A Landau-level droplet of four spin-polarized fermions at L = 17 with Gaussian repulsion: bounds from smaller clusters

Four spin-polarized fermions in the plane are restricted to one Landau level, with orbitals of angular momentum 0, 1, 2, … and total angular momentum L = 17, which leaves 27 states. A pair of relative angular momentum m (odd) has the energy V_m = (1/2)^m, as for a Gaussian potential in the lowest level. Bound the least interaction energy E.

Bounds are rounded outwards (lower ones down, upper ones up), the certificate's constant down, and the first term of each S(x) up. Gaps come from the printed numbers.

The energy is Σ V_m n_m, where n_m ≥ 0 is the mean number of pairs with that m, so conditions on the n_m bound it from below. The m of the 6 pairs sum to 4/2 times the part of L that isn't in the centre of mass, so Σ m n_m ≤ 4·17/2 = 34, a mean m ≤ 17/3. The optimum, on the convex hull of V_m, is n₅ = 4 and n₇ = 2, with V₅ = 1/32 and V₇ = 1/128, so E ≥ 4·(1/32) + 2·(1/128) → 0.14.

The guiding-centre structure factor at wave number √x is a mean square. Averaged over directions, that says S(x) = 2 exp(x/2) + Σ n_m L_m(x) ≥ 0, with Laguerre's L_m. With the first term rounded up, that optimum has S(0.6) ≈ 2.7 + 4·(−0.534) + 2·(−0.504) ≈ −0.4. Imposing it at 19 points up to x = 5 gives 0.21, at n₃ ≈ 0.510, n₅ ≈ 4.86 and n₁₃ ≈ 0.627 (rounded afterwards). The rounded certificate is V_m ≥ 0.2522 − 0.02064 m + 0.2208 L_m(0.6) for m = 1, 3, …, 17, so E ≥ 6·0.2522 − 0.02064·34 − 0.2208·2.7 ≥ 0.21.

Clusters give another bound. Let e_k(M) be the least energy of k particles with angular momentum M. Any k of the four have the same energy per pair as the whole, and a mean internal M ≤ 17(k − 1)/3, so the lower convex hull of e_k over all M ≤ 17 bounds that energy. Only M near the mean are listed, but the hull also takes in the others, bounded by diagonalization or by the hull for k − 1.
k = 3, mean M ≤ 34/3: for M = 7 to 16, e₃ ≥ 0.5332, 0.531, 0.2111, 0.2111, 0.2111, 0.0885, 0.0885, 0.0885, 0.0354, 0.0354. The hull rests on M = 9 and 12, so E ≥ (6/3)·[(2/9)·0.2111 + (7/9)·0.0885] ≥ 0.23.

From above, the best single configuration, in the orbitals 2, 4, 5, 6, has n₁, n₃, …, n₁₅ ≈ 1.43, 1.05, 0.86, 1.34, 0.86, 0.45, 0, 0 and, from all its unrounded n_m, E ≤ 0.89. Diagonalization gives 0.69, 1.62, 1.11, 1.19, 0.63, 0.49, 0.24, 0.02 and E ≤ 0.60.
bound | largest matrix | E ≥ | gap/0.60 | time
pairs | 1 | 0.14 | 77% | –
pairs and S(x) | 1 | 0.21 | 65% | 2 ms
k = 3 | 21 | 0.23 | 62% | 10 ms

For L = 14 to 19, the best of these methods, rerun at each L, put E in [0.39, 0.62], [0.34, 0.62], [0.28, 0.61], [0.23, 0.60], [0.17, 0.32], [0.15, 0.32].